A one-dimensional cluster A₂B with contact forces

The real line holds two bosons A of mass 5 and one particle B of mass 2. H = Σpᵢ²/2mᵢ + Σgᵢⱼδ(xᵢ − xⱼ) over three pairs (ħ = 1), where g(AA) = −1 and g(AB) = −4. Is A₂B stable, and where is the bottom E of its spectrum?

Decimal bounds, including those on the margin of stability, are rounded outwards (lower ones down, upper ones up). Percentages come from the printed bounds.

A pair of reduced mass μ has the cusp exp(−κ|x|), with κ = −μg: κ(AA) = 1 × 5/2 = 5/2 and κ(AB) = 4 × 10/7 = 40/7. So A₂ is bound at −½ × 5/2 × 1 = −5/4 and AB is bound at −½ × 40/7 × 4 = −80/7.

Hall–Post: the internal kinetic energy is the sum of the pairs' relative ones with weights (mᵢ + mⱼ)/12, and each weight divides that pair's energy. That gives E ≥ −(5/4)/(5/6) − 2 × (80/7)/(7/12) = −3987/98 ≥ −40.6837.

Barta: E is at least the least Hψ/ψ of any positive ψ. The product ψ of the three cusps cancels every δ, and decays in each gap at the rate a = Σκ of the pairs spanning it. With vᵢ = −∂ᵢ ln ψ/mᵢ, the two orderings up to reflection have
ordering | a | v | Hψ/ψ = −Σ½mv² | probability
AAB | 115/14, 80/7 | −23/14, −9/14, 40/7 | −2645/392 − 405/392 − 1600/49 = −7925/196 | 23/39
ABA | 115/14, 115/14 | −23/14, 0, 23/14 | −2645/392 − 2645/392 = −2645/196 | 16/39
The least value, in AAB, proves E ≥ −7925/196 ≥ −40.4337. The probabilities go as 1/Πa, halved for ABA with no separate mirror image, and averaging gives E ≤ −10695/364 ≤ −29.3818.

The v need not be a gradient. Squaring ∂ᵢ + mᵢvᵢ proves E ≥ −max Σ½mv² whenever the separation speeds of two neighbours, before and after their exchange, add up to at least −2g: 2 for AA and 8 for AB. The optimum rounds to this, with v reversed and negated in mirror images.
ordering | v | Σ½mv²
AAB | −1.5, −0.5, 5 | 31.25
ABA | −2.5, 0, 2.5 | 31.25
In AAB, for instance, AA has 2 × 1 = 2 and AB has 5.5 + 2.5 = 8 with ABA. Hence E ≥ −31.25.

For an upper bound, let the rate in a gap depend freely on the two groups that it separates: a = 9.5 for A–AB and 10.5 for B–A₂.
ordering | probability | v | Σ½mv² | contacts Σga
AAB | 0.6441 | −1.9, −0.2, 5.25 | 36.69 | −9.5 − 42 = −51.5
ABA | 0.3559 | −1.9, 0, 1.9 | 18.05 | −38 − 38 = −76
The unrounded entries give E ≤ −30.1665, and sums of 3, 8 and 24 such functions, with identical particles told apart and then symmetrized, give −30.3919, −30.4757 and −30.4870 (0.77 s).

Against E ≤ −30.4870, relative gaps are 33% for Hall–Post, 33% for Barta and 2.5% for the unrounded v, whose bound is −31.25 (7 ms). Uncertified, the optimum's multipliers (and the trial state) give probability 0.714 (0.666) to AAB and 0.286 (0.334) to ABA, while ⟨δ⟩ is 5.36 (5.91) for AA and 7.14 (6.88) for AB.

Thresholds are −80/7 for A + AB and −5/4 for B + A₂. So A₂B is stable, by at least 19.0584 and at most 19.8215, against A + AB.